Bazley's projection for a perturbed oscillator in four dimensions

(a) A particle in four dimensions has H = −∇² + V with V = V₀ + P, V₀ = r² and P = 6/(r⁴ + 2) (ħ²/2m = 1). E₀ is its lowest energy. Bound E₀ from below using only matrix elements of 1/P.
(b) E₀ is its lowest energy with angular momentum ℓ = 2. The rest is as in (a).

Bounds are rounded outwards (lower ones down, upper ones up). Gaps and percentages come from the rounded numbers as printed.

(a) The ground state has no node, so work among radial states. Here ∇²ψ = ψ″ + 3ψ′/r, with weight r³.

With V₀ alone the levels are eₙ = 4n + 4, so E₀ ≥ 4. As P > 0, Cauchy–Schwarz gives P ≥ Σ|φᵢ⟩(M⁻¹)ᵢⱼ⟨φⱼ| over the first few eigenfunctions, with Mᵢⱼ = (φᵢ, φⱼ/P). This leaves all other levels unmoved. Here 1/P = r⁴/6 + 1/3. In units of ‖φ₀‖², integrals are averages over e^(−r²), with ⟨rⁿ⁺²⟩/⟨rⁿ⟩ = (n + 4)/2.

Start with φ₀ = e^(−r²/2):
  M₀₀ = ⟨1/3 + r⁴/6⟩ = 1/3 + 1 = 4/3
The lowest level moves to 4 + 3/4 = 19/4, which is under e₁ = 8 and so bounds E₀.

Add φ₁ = (1 − r²/2)e^(−r²/2), of energy 8 and squared norm 1/2:
  M₀₁ = ⟨1/3 − r²/6 + r⁴/6 − r⁶/12⟩ = 1/3 − 1/3 + 1 − 2 = −1
  M₁₁ = ⟨1/3 − r²/3 + r⁴/4 − r⁶/6 + r⁸/24⟩ = 1/3 − 2/3 + 3/2 − 4 + 5 = 13/6
On this span the operator is diag(e) + M⁻¹diag(‖φ‖²) = [[175/34, 9/34], [9/17, 142/17]]. Its characteristic equation 34E² − 459E + 1457 = 0 has no root below 5.1, which is under e₂ = 12 and so bounds E₀.

Add φ₂ = (1 − r² + r⁴/6)e^(−r²/2), of energy 12 and squared norm 1/3:
  M₀₂ = ⟨1/3 − r²/3 + 2r⁴/9 − r⁶/6 + r⁸/36⟩ = 1/3 − 2/3 + 4/3 − 4 + 10/3 = 1/3
  M₁₂ = ⟨1/3 − r²/2 + 7r⁴/18 − 5r⁶/18 + r⁸/9 − r¹⁰/72⟩ = 1/3 − 1 + 7/3 − 20/3 + 40/3 − 10 = −5/3
  M₂₂ = ⟨1/3 − 2r²/3 + 11r⁴/18 − 4r⁶/9 + 25r⁸/108 − r¹⁰/18 + r¹²/216⟩ = 1/3 − 4/3 + 11/3 − 32/3 + 250/9 − 40 + 70/3 = 28/9
On this span the operator is diag(e) + M⁻¹diag(‖φ‖²) = [[2614/493, 207/493, 3/29], [414/493, 4271/493, 6/29], [9/29, 9/29, 354/29]]. Its characteristic equation 493E³ − 12903E² + 106469E − 274035 = 0 has no root below 5.197, which is under e₃ = 16 and so bounds E₀.

Upper bound. Take ψ = (2 + r⁴)φ with φ = e^(−r²), where the prefactor cancels the denominator of P. Averaging over the normalized φ², ⟨rⁿ⁺²⟩/⟨rⁿ⟩ = (n + 4)/4, so ⟨r²⟩ = 1, ⟨r⁴⟩ = 3/2, ⟨r⁶⟩ = 3, ⟨r⁸⟩ = 15/2 and ⟨r¹⁰⟩ = 45/2. Then
  norm = ⟨r⁸ + 4r⁴ + 4⟩ = 15/2 + 6 + 4 = 35/2
  kinetic = ⟨4r¹⁰ − 16r⁸ + 32r⁶ − 32r⁴ + 16r²⟩ = 90 − 120 + 96 − 48 + 16 = 34
  potential = ⟨r¹⁰ + 4r⁶ + 6r⁴ + 4r² + 12⟩ = 45/2 + 12 + 9 + 4 + 12 = 119/2
and E₀ ≤ (34 + 119/2)/(35/2) = 187/35 < 5.343.

So 5.197 ≤ E₀ ≤ 5.343, a gap of 12% of the shift that P causes (1.22). Numerically (uncertified) E₀ ≈ 5.2212. On the same scale the lower bounds 4.000, 4.750, 5.100 and 5.197 miss it by 100%, 39%, 9.9% and 2.0%, and the upper by 10%.

(b) Writing ψ = r²Yf(r), with Y a spherical harmonic, makes f a radial function in 8 dimensions, with ∇²f = f″ + 7f′/r and weight r⁷.

With V₀ alone the levels are eₙ = 4n + 8, so E₀ ≥ 8. Here 1/P = r⁴/6 + 1/3. In units of ‖φ₀‖², integrals are averages over e^(−r²), with ⟨rⁿ⁺²⟩/⟨rⁿ⟩ = (n + 8)/2.

Start with φ₀ = e^(−r²/2):
  M₀₀ = ⟨1/3 + r⁴/6⟩ = 1/3 + 10/3 = 11/3
The lowest level moves to 8 + 3/11 = 91/11, which is under e₁ = 12 and so bounds E₀.

Add φ₁ = (1 − r²/4)e^(−r²/2), of energy 12 and squared norm 1/4:
  M₀₁ = ⟨1/3 − r²/12 + r⁴/6 − r⁶/24⟩ = 1/3 − 1/3 + 10/3 − 5 = −5/3
  M₁₁ = ⟨1/3 − r²/6 + 3r⁴/16 − r⁶/12 + r⁸/96⟩ = 1/3 − 2/3 + 15/4 − 10 + 35/4 = 13/6
On this span the operator is diag(e) + M⁻¹diag(‖φ‖²) = [[261/31, 5/62], [10/31, 755/62]]. Its characteristic equation 62E² − 1277E + 6355 = 0 has no root below 8.412, which is under e₂ = 16 and so bounds E₀.

Add φ₂ = (1 − r²/2 + r⁴/20)e^(−r²/2), of energy 16 and squared norm 1/10:
  M₀₂ = ⟨1/3 − r²/6 + 11r⁴/60 − r⁶/12 + r⁸/120⟩ = 1/3 − 2/3 + 11/3 − 10 + 7 = 1/3
  M₁₂ = ⟨1/3 − r²/4 + 9r⁴/40 − 31r⁶/240 + 7r⁸/240 − r¹⁰/480⟩ = 1/3 − 1 + 9/2 − 31/2 + 49/2 − 14 = −7/6
  M₂₂ = ⟨1/3 − r²/3 + 17r⁴/60 − 11r⁶/60 + 71r⁸/1200 − r¹⁰/120 + r¹²/2400⟩ = 1/3 − 4/3 + 17/3 − 22 + 497/10 − 56 + 126/5 = 47/30
On this span the operator is diag(e) + M⁻¹diag(‖φ‖²) = [[9533/1123, 150/1123, 33/1123], [600/1123, 55425/4492, 201/2246], [330/1123, 1005/4492, 36215/2246]]. Its characteristic equation 4492E³ − 165987E² + 1978580E − 7579995 = 0 has no root below 8.469, which is under e₃ = 20 and so bounds E₀.

Upper bound. Take f = (2 + r⁴)φ with φ = e^(−5r²/6), where the prefactor cancels the denominator of P. Averaging over the normalized φ², ⟨rⁿ⁺²⟩/⟨rⁿ⟩ = 3(n + 8)/10, so ⟨r²⟩ = 12/5, ⟨r⁴⟩ = 36/5, ⟨r⁶⟩ = 648/25, ⟨r⁸⟩ = 13608/125 and ⟨r¹⁰⟩ = 326592/625. Then
  norm = ⟨r⁸ + 4r⁴ + 4⟩ = 13608/125 + 144/5 + 4 = 17708/125
  kinetic = ⟨25r¹⁰/9 − 40r⁸/3 + 244r⁶/9 − 80r⁴/3 + 100r²/9⟩ = 36288/25 − 36288/25 + 17568/25 − 192 + 80/3 = 40304/75
  potential = ⟨r¹⁰ + 4r⁶ + 6r⁴ + 4r² + 12⟩ = 326592/625 + 2592/25 + 216/5 + 48/5 + 12 = 431892/625
and E₀ ≤ (40304/75 + 431892/625)/(17708/125) < 8.672.

So 8.469 ≤ E₀ ≤ 8.672, a gap of 40% of the shift that P causes (0.503). Numerically (uncertified) E₀ ≈ 8.5029. On the same scale the lower bounds 8.000, 8.272, 8.412 and 8.469 miss it by 100%, 46%, 18% and 6.7%, and the upper by 34%.